An exotic atom with one τ⁻, one p̄ and three π⁻ around a charge 6

One τ⁻, one p̄ and three π⁻, with masses rounded to 13, 6.7 and 1, move in the continuum around a fixed point charge, with Coulomb forces alone: H = Σ (pᵢ²/(2mᵢ) − 6/rᵢ) + Σ 1/rᵢⱼ. The π⁻ are bosons. Bound the lowest energy E.

Final and intermediate bounds are rounded outwards (lower ones down, upper ones up). Gaps come from the printed bounds.

1. No repulsion. The 1s orbitals have exponents 78, 40.2 and 6 and energies −234, −120.6 and −18, so E ≥ −234 − 120.6 − 3·18 = −408.6.

2. Pair projections. By Cauchy–Schwarz, 1/rᵢⱼ is at least 1/⟨rᵢⱼ⟩ times the projector on both being in 1s. For 1s exponents a and b, ⟨r⟩ = 3/(2a) + 3/(2b) − (3a² + 7ab + 3b²)/(2(a + b)³). With lengths in units of 1/6:
τ⁻p̄: ⟨r⟩ = 3/26 + 3/13.4 − (3·13² + 7·13·6.7 + 3·6.7²)/(2·19.7³) ≤ 0.2575, and 6/0.2575 ≥ 23.300
τ⁻π⁻: ⟨r⟩ = 3/26 + 3/2 − (3·13² + 7·13 + 3·1²)/(2·14³) ≤ 1.506, and 6/1.506 ≥ 3.984
p̄π⁻: ⟨r⟩ = 3/13.4 + 3/2 − (3·6.7² + 7·6.7 + 3·1²)/(2·7.7³) ≤ 1.522, and 6/1.522 ≥ 3.942
π⁻π⁻: ⟨r⟩ = 35/16 ≤ 2.188, and 6/2.188 ≥ 2.742
Leaving 1s costs at least 175.5 for τ⁻, 90.45 for p̄ and 13.5 for π⁻. The projectors commute, so it's enough to list the extra energy by how many of each species stay in 1s:
(1, 1, 3): 23.300 + 3·3.984 + 3·3.942 + 3·2.742 = 55.304
(1, 1, 2): 13.5 + 23.300 + 2·3.984 + 2·3.942 + 2.742 = 55.394
(1, 1, 1): 2·13.5 + 23.300 + 3.984 + 3.942 = 58.226
(1, 1, 0): 3·13.5 + 23.300 = 63.8
(1, 0, 3): 90.45 + 3·3.984 + 3·2.742 = 110.628
(0, 1, 3): 175.5 + 3·3.942 + 3·2.742 = 195.552
In all other cases the excitations alone cost more than the first row. The least is at (1, 1, 3), so E ≥ −408.6 + 55.304 ≥ −353.30.

3. A trial state. The orbital e^(−ar) has ⟨p²⟩ = a² and ⟨1/r⟩ = a, and repels e^(−br) by ab(a² + 3ab + b²)/(a + b)³. Use e^(−77r) for τ⁻, e^(−36r) for p̄ and e^(−3.4r) for π⁻.
τ⁻: 77²/26 − 6·77 ≤ −233.96
p̄: 36²/13.4 − 6·36 ≤ −119.28
π⁻: 3.4²/2 − 6·3.4 = −14.62
τ⁻p̄: ⟨1/r⟩ = 77·36·(77² + 3·77·36 + 36²)/113³ ≤ 29.857
τ⁻π⁻: ⟨1/r⟩ = 77·3.4·(77² + 3·77·3.4 + 3.4²)/80.4³ ≤ 3.389
p̄π⁻: ⟨1/r⟩ = 36·3.4·(36² + 3·36·3.4 + 3.4²)/39.4³ ≤ 3.352
π⁻π⁻: ⟨1/r⟩ = 5·3.4/8 = 2.125
E ≤ −233.96 − 119.28 − 3·14.62 + 29.857 + 3·3.389 + 3·3.352 + 3·2.125 ≤ −340.64.

Result: −353.30 ≤ E ≤ −340.64. The gap is 18.6% of the trial energy's rise above step 1, 67.96. The trial orbitals correspond to charges of about 5.92 for τ⁻, 5.37 for p̄ and 3.40 for π⁻.

Second case. One τ⁻, one p̄ and three π⁻, with masses rounded to 13, 6.7 and 1, move in the continuum around a fixed point charge, with Coulomb forces alone: H = Σ (pᵢ²/(2mᵢ) − 8/rᵢ) + Σ 1/rᵢⱼ.

1. No repulsion. The 1s orbitals have exponents 104, 53.6 and 8 and energies −416, −214.4 and −32, so E ≥ −416 − 214.4 − 3·32 = −726.4.

2. Pair projections. With lengths in units of 1/8:
τ⁻p̄: ⟨r⟩ = 3/26 + 3/13.4 − (3·13² + 7·13·6.7 + 3·6.7²)/(2·19.7³) ≤ 0.2575, and 8/0.2575 ≥ 31.06
τ⁻π⁻: ⟨r⟩ = 3/26 + 3/2 − (3·13² + 7·13 + 3·1²)/(2·14³) ≤ 1.506, and 8/1.506 ≥ 5.31
p̄π⁻: ⟨r⟩ = 3/13.4 + 3/2 − (3·6.7² + 7·6.7 + 3·1²)/(2·7.7³) ≤ 1.522, and 8/1.522 ≥ 5.25
π⁻π⁻: ⟨r⟩ = 35/16 ≤ 2.188, and 8/2.188 ≥ 3.65
Leaving 1s costs at least 312 for τ⁻, 160.8 for p̄ and 24 for π⁻.
(1, 1, 3): 31.06 + 3·5.31 + 3·5.25 + 3·3.65 = 73.69
(1, 1, 2): 24 + 31.06 + 2·5.31 + 2·5.25 + 3.65 = 79.83
(1, 1, 1): 2·24 + 31.06 + 5.31 + 5.25 = 89.62
(1, 1, 0): 3·24 + 31.06 = 103.06
(1, 0, 3): 160.8 + 3·5.31 + 3·3.65 = 187.68
(0, 1, 3): 312 + 3·5.25 + 3·3.65 = 338.7
In all other cases the excitations alone cost more than the first row. The least is at (1, 1, 3), so E ≥ −726.4 + 73.69 ≥ −652.8.

3. A trial state. Use e^(−103r) for τ⁻, e^(−50r) for p̄ and e^(−5.4r) for π⁻.
τ⁻: 103²/26 − 8·103 ≤ −415.9
p̄: 50²/13.4 − 8·50 ≤ −213.4
π⁻: 5.4²/2 − 8·5.4 ≤ −28.6
τ⁻p̄: ⟨1/r⟩ = 103·50·(103² + 3·103·50 + 50²)/153³ ≤ 41.07
τ⁻π⁻: ⟨1/r⟩ = 103·5.4·(103² + 3·103·5.4 + 5.4²)/108.4³ ≤ 5.38
p̄π⁻: ⟨1/r⟩ = 50·5.4·(50² + 3·50·5.4 + 5.4²)/55.4³ ≤ 5.31
π⁻π⁻: ⟨1/r⟩ = 5·5.4/8 ≤ 3.38
E ≤ −415.9 − 213.4 − 3·28.6 + 41.07 + 3·5.38 + 3·5.31 + 3·3.38 ≤ −631.8.

Result: −652.8 ≤ E ≤ −631.8. The gap is 22.2% of the trial energy's rise above step 1, 94.6. The trial orbitals correspond to charges of about 7.92 for τ⁻, 7.46 for p̄ and 5.40 for π⁻.

Third case. One τ⁻, one p̄ and three π⁻, with masses rounded to 13, 6.7 and 1, move in the continuum around a fixed point charge, with Coulomb forces alone: H = Σ (pᵢ²/(2mᵢ) − 30/rᵢ) + Σ 1/rᵢⱼ.

1. No repulsion. The 1s orbitals have exponents 390, 201 and 30 and energies −5850, −3015 and −450, so E ≥ −5850 − 3015 − 3·450 = −10215.

2. Pair projections. With lengths in units of 1/30:
τ⁻p̄: ⟨r⟩ = 3/26 + 3/13.4 − (3·13² + 7·13·6.7 + 3·6.7²)/(2·19.7³) ≤ 0.2575, and 30/0.2575 ≥ 116.50
τ⁻π⁻: ⟨r⟩ = 3/26 + 3/2 − (3·13² + 7·13 + 3·1²)/(2·14³) ≤ 1.506, and 30/1.506 ≥ 19.92
p̄π⁻: ⟨r⟩ = 3/13.4 + 3/2 − (3·6.7² + 7·6.7 + 3·1²)/(2·7.7³) ≤ 1.522, and 30/1.522 ≥ 19.71
π⁻π⁻: ⟨r⟩ = 35/16 ≤ 2.188, and 30/2.188 ≥ 13.71
Leaving 1s costs at least 4387.5 for τ⁻, 2261.2 for p̄ and 337.5 for π⁻.
(1, 1, 3): 116.50 + 3·19.92 + 3·19.71 + 3·13.71 = 276.52
(1, 1, 2): 337.5 + 116.50 + 2·19.92 + 2·19.71 + 13.71 = 546.97
(1, 0, 3): 2261.2 + 3·19.92 + 3·13.71 = 2362.09
(0, 1, 3): 4387.5 + 3·19.71 + 3·13.71 = 4487.76
In all other cases the excitations alone cost more than the first row. The least is at (1, 1, 3), so E ≥ −10215 + 276.52 ≥ −9938.5.

3. A trial state. Use e^(−390r) for τ⁻, e^(−197r) for p̄ and e^(−27r) for π⁻.
τ⁻: 390²/26 − 30·390 = −5850
p̄: 197²/13.4 − 30·197 ≤ −3013.8
π⁻: 27²/2 − 30·27 = −445.5
τ⁻p̄: ⟨1/r⟩ = 390·197·(390² + 3·390·197 + 197²)/587³ ≤ 160.08
τ⁻π⁻: ⟨1/r⟩ = 390·27·(390² + 3·390·27 + 27²)/417³ ≤ 26.79
p̄π⁻: ⟨1/r⟩ = 197·27·(197² + 3·197·27 + 27²)/224³ ≤ 26.27
π⁻π⁻: ⟨1/r⟩ = 5·27/8 ≤ 16.88
E ≤ −5850 − 3013.8 − 3·445.5 + 160.08 + 3·26.79 + 3·26.27 + 3·16.88 = −9830.4.

Result: −9938.5 ≤ E ≤ −9830.4. The gap is 28.1% of the trial energy's rise above step 1, 384.6. The trial orbitals correspond to charges of about 30.0 for τ⁻, 29.4 for p̄ and 27.0 for π⁻. Each particle outside 1s adds at least 270 in step 2, where (1, 1, 2) is the cheapest of all cases, so their mean number in the ground state is at most 108.1/270 ≤ 0.41.